Uncertainty principles compared for a three-term power-law potential in three dimensions

(a) A particle in three dimensions has H = −∇² + V with V = 4r² + 9r − 2/r (ħ²/2m = 1). E₀ is its lowest energy. Find which inequalities for the kinetic energy T bound E₀, and how well.
(b) E₀ is its lowest energy with angular momentum ℓ = 1. The rest is as in (a).

Bounds are rounded outwards (lower ones down, upper ones up). Gaps and percentages come from the rounded numbers as printed.

(a) The ground state has no node, so work among radial states. Here ∇²ψ = ψ″ + 2ψ′/r, with weight r².

The radial field r^q has divergence (q + 2)r^(q − 1), so Cauchy–Schwarz gives 4T⟨r^(2q)⟩ ≥ (q + 2)²⟨r^(q − 1)⟩². The power means ⟨r^k⟩^(1/k) grow with k.

Hardy, q = −1. T ≥ (1/4)⟨1/r²⟩, so H ≥ U = 4r² + 9r − 2/r + 1/(4r²), and
  r²(U + 9/5) = 4r⁴ + 9r³ + 9r²/5 − 2r + 1/4 = (r − 1/5)²(4r² + 53r/5 + 66/25) + (81/25)(r − 19/90)² ≥ 0
gives E₀ ≥ −9/5 = −1.8.

Coulomb, q = 0. With s = 1/⟨1/r⟩, T ≥ 1/s², while ⟨r²⟩ ≥ s², ⟨r⟩ ≥ s and ⟨1/r⟩ = 1/s. So ⟨H⟩ ≥ F = 4s² + 9s − 2/s + 1/s², and
  s²(F − 53/10) = 4s⁴ + 9s³ − 53s²/10 − 2s + 1 = (s − 9/20)²(4s² + 63s/5 + 423/100) + (s − 3/8)² + 11s/2000 + 7/2500 ≥ 0
gives E₀ ≥ 53/10 = 5.3.

Heisenberg, q = 1. With s = √⟨r²⟩, T ≥ 9/(4s²). But ⟨r⟩ ≤ s and ⟨1/r⟩ ≥ 1/s point the wrong way for 9r and −2/r, so the minimum of 4s² + 9s − 2/s + 9/(4s²), about 9.745, is not shown to be a bound. Numerically it lies above E₀.

Sharing T. A share α holds off the attraction, as αT − 2⟨1/r⟩ ≥ −1/α by q = 0, and the rest uses q = 1/2, with s = ⟨r⟩ and T ≥ 25/(16s²). The best share is near 0.41. For α = 1/2 the rest is at least F = 4s² + 9s + 25/(32s²), and
  s²(F − 431/50) = 4s⁴ + 9s³ − 431s²/50 + 25/32 = s(s − 1/2)²(4s + 13) + (169/50)(s − 25/52)² ≥ 0
gives E₀ ≥ −2 + 431/50 = 331/50 = 6.62.

Upper bound. The mean energy of any trial state is at least E₀. The state ψ = e^(−a²r²/2) has ⟨rⁿ⁺²⟩/⟨rⁿ⟩ = (n + 3)/(2a²) and ⟨r⟩ = 2/(√π·a), and kinetic energy 3a²/2. So ⟨H⟩ = 3a²/2 + 6/a² + 18/(√π·a) − 4a/√π, which has a minimum near a = 2.04, and a = 2 gives E₀ ≤ 6 + 3/2 + 9/√π − 8/√π = 15/2 + 1/√π < 8.07.

A more flexible state does better. Take ψ = (1 + 5r)φ with φ = e^(−4r), so that ψ′/φ = 1 − 20r. Averaging over the normalized φ², ⟨rⁿ⁺¹⟩/⟨rⁿ⟩ = (n + 3)/8, so ⟨1/r⟩ = 4, ⟨r⟩ = 3/8, ⟨r²⟩ = 3/16, ⟨r³⟩ = 15/128 and ⟨r⁴⟩ = 45/512. Then
  norm = ⟨25r² + 10r + 1⟩ = 75/16 + 15/4 + 1 = 151/16
  kinetic = ⟨400r² − 40r + 1⟩ = 75 − 15 + 1 = 61
  potential = ⟨100r⁴ + 265r³ + 94r² − 41r − 20 − 2/r⟩ = 1125/128 + 3975/128 + 141/8 − 123/8 − 20 − 8 = 451/32
and E₀ ≤ (61 + 451/32)/(151/16) = 2403/302 < 7.96.

So 6.62 ≤ E₀ ≤ 7.96, a gap of 21% of the kinetic energy (6.37). Numerically (uncertified) E₀ ≈ 7.875. On the same scale the lower bounds −1.80, 5.30 and 6.62 miss it by 152%, 40% and 20%, and the upper bounds 8.07 and 7.96 by 3.1% and 1.3%.

(b) Writing ψ = rYf(r), with Y a spherical harmonic, makes f a radial function in 5 dimensions, with ∇²f = f″ + 4f′/r and weight r⁴.

The radial field r^q has divergence (q + 4)r^(q − 1), so Cauchy–Schwarz gives 4T⟨r^(2q)⟩ ≥ (q + 4)²⟨r^(q − 1)⟩².

Hardy, q = −1. T ≥ (9/4)⟨1/r²⟩, so H ≥ U = 4r² + 9r − 2/r + 9/(4r²), and
  r²(U − 155/16) = 4r⁴ + 9r³ − 155r²/16 − 2r + 9/4 = r(r − 5/8)²(4r + 14) + (25/4)(r − 3/5)² + r/32 ≥ 0
gives E₀ ≥ 155/16 > 9.687.

Coulomb, q = 0. With s = 1/⟨1/r⟩, T ≥ 4/s², while ⟨r²⟩ ≥ s², ⟨r⟩ ≥ s and ⟨1/r⟩ = 1/s. So ⟨H⟩ ≥ F = 4s² + 9s − 2/s + 4/s², and
  s²(F − 215/16) = 4s⁴ + 9s³ − 215s²/16 − 2s + 4 = (s − 3/4)²(4s² + 15s + 15/4) + (49/16)(s − 11/14)² ≥ 0
gives E₀ ≥ 215/16 > 13.437.

Heisenberg, q = 1. With s = √⟨r²⟩, T ≥ 25/(4s²). But ⟨r⟩ ≤ s and ⟨1/r⟩ ≥ 1/s point the wrong way for 9r and −2/r, so the minimum of 4s² + 9s − 2/s + 25/(4s²), about 16.82, is not shown to be a bound. Numerically it lies above E₀.

Sharing T. A share α holds off the attraction, as αT − 2⟨1/r⟩ ≥ −1/(4α) by q = 0, and the rest uses q = 1/2, with s = ⟨r⟩ and T ≥ 81/(16s²). The best share is near 0.18. For α = 1/6 the rest is at least F = 4s² + 9s + 135/(32s²), and
  s²(F − 408/25) = 4s⁴ + 9s³ − 408s²/25 + 135/32 = s(s − 4/5)²(4s + 77/5) + (144/25)(s − 77/90)² + 463/180000 ≥ 0
gives E₀ ≥ −3/2 + 408/25 = 741/50 = 14.82.

Upper bound. The state f = e^(−a²r²/2) has ⟨rⁿ⁺²⟩/⟨rⁿ⟩ = (n + 5)/(2a²) and ⟨r⟩ = 8/(3√π·a), and kinetic energy 5a²/2. So ⟨H⟩ = 5a²/2 + 10/a² + 24/(√π·a) − 8a/(3√π), which has a minimum near a = 1.81, and a = 9/5 gives E₀ ≤ 81/10 + 250/81 + 40/(3√π) − 24/(5√π) < 16.001.

So 14.820 ≤ E₀ ≤ 16.001, a gap of 14% of the kinetic energy (8.19). Numerically (uncertified) E₀ ≈ 15.9503. On the same scale the lower bounds 9.687, 13.437 and 14.820 miss it by 76%, 31% and 14%, and the upper by 0.62%.